Is OCCCS linear or bent?

Let ρ be the departure of the C–C–C angle of OCCCS from 180°, in radians, and model the bend as motion in a whole plane with radius ρ. In cm⁻¹,

H = −1.15∇² + V, V = 2347ρ² − 519ρ⁴ + 510ρ⁶.

V was fitted to MP2/def2-TZVPP energies along a relaxed scan to ρ = 0.9 (rms error 4 cm⁻¹), and K = 1.15 comes from the mass-weighted length of that path's inner part; the rounded numbers define H. Its levels E(n, ℓ) have n radial nodes and angular momentum ℓ. Bound γ = 1 − 4[E(0,1) − E(0,0)]/[E(1,0) − E(0,0)], which is −1 for a harmonic linear molecule and +1 for a rigidly bent one. All claims are about this model, not about experiment.

Bounds, including derived ones, are rounded outwards (lower ones down, upper ones up). Slacks come from the printed numbers.

V is lowest at 180°, with harmonic quantum 2√(1.15·2347) = 103.9. Put t = ρ². The uncertainty relation in sector ℓ is ⟨−∇²⟩⟨t⟩ ≥ (ℓ + 1)², so a line under V(t) gives a bound. V exceeds its tangent at t = b by (−519 + 1020b + 510t)(t − b)², which is nonnegative only for b ≥ 0.508. For ℓ = 0, b = 0.509 gives −0.05 + 2√(1.15·2215.0519), so E(0,0) ≥ 100.8. For ℓ = 1, b = 0.51 gives −0.31 + 4√(1.15·2215.573), so E(0,1) ≥ 201.5. For ℓ = 2, b = 0.51 gives −0.31 + 6√(1.15·2215.573), so E(0,2) ≥ 302.5.

From above, the radial function ρ^p exp(−kt) has ⟨tʲ⟩ = (p + 1)…(p + j)/(2k)ʲ and kinetic energy 2Kk(1 + ℓ²/p), or 2Kk at ℓ = 0. For ℓ = 0, p = 0 and k = 22.4 give kinetic energy 51.52000 and ⟨V⟩ = 52.38839 − 0.51718 + 0.03403, so E(0,0) ≤ 103.4253. For ℓ = 1, p = 1 and k = 22.3 give kinetic energy 102.58000 and ⟨V⟩ = 105.24664 − 1.56548 + 0.13797, so E(0,1) ≤ 206.3992. For ℓ = 2, p = 2 and k = 22.2 give kinetic energy 153.18000 and ⟨V⟩ = 158.58108 − 3.15924 + 0.34960, so E(0,2) ≤ 308.9515.

Barta's bound, the least local energy Hψ/ψ of a nodeless radial function, can follow the shape of V. The function exp(−18.3237t)(1 + 0.562t)^(−7.4) has local energy

(103.419 + 116.612t + 15.6388t² + 180.113t³ + 409.317t⁴ + 161.08t⁵)/(1 + 0.562t)²,

which dips to 103.41950 at t = 0 and 103.41957 at t = 0.041. The table gives its minimum, checked by Sturm's theorem, and each bound's slack, which is its distance to the opposite bound in the last row of the final table, relative to the zero-point energy 103.4.

ℓ | Barta's function | bound | slack | slack of the tangent | slack from above
0 | exp(−18.3237t)(1 + 0.562t)^(−7.4) | 103.4195 | 0.0051% | 2.5% | 0.00049%
1 | ρ exp(−20.4458t)(1 + 1.17t)^(−1.7) | 206.3953 | 0.0026% | 4.7% | 0.0012%
2 | ρ² exp(−19.24t)(1 + 0.699t)^(−4.5) | 308.919 | 0.030% | 6.2% | 0.0019%

E(1,0) has a node, so Barta's bound does not reach it. Write V = −111.66336 + 2392.792ρ² + (215.4 + 510ρ²)(ρ² − 0.72)², and replace the square of R = ρ² − 0.72 by RPR ≤ R², where P projects on N states of the oscillator in front (and likewise for ρR, with ρ times those states), as Bazley and Fox do. That lowers every level and leaves a finite matrix. With Ritz values from above, in N + 2 states:

N | E(0,0) | E(0,1) | E(0,2) | E(1,0) | γ | time
1 | [103.30, 103.43] | [206.18, 206.40] | [308.66, 308.95] | [207, 309] | [−3.0, −0.9] | 10 ms
2 | [103.42477, 103.42481] | [206.39799, 206.39802] | [308.94954, 308.94957] | [308.17, 308.54] | [−1.0118, −1.0081] | 10 ms
3 | [103.42479, 103.42481] | [206.39800, 206.39802] | [308.94954, 308.94957] | [308.53044, 308.53048] | [−1.00820, −1.00819] | 10 ms

So in this model OCCCS is close to the linear limit. E(1,0) − E(0,2), which is zero for an oscillator, lies in [−0.41913, −0.41906].

Gaps and ratios use the printed bounds unless stated. Intermediate decimals and uncertified values are each rounded from full precision. The verdict uses the row N = 3.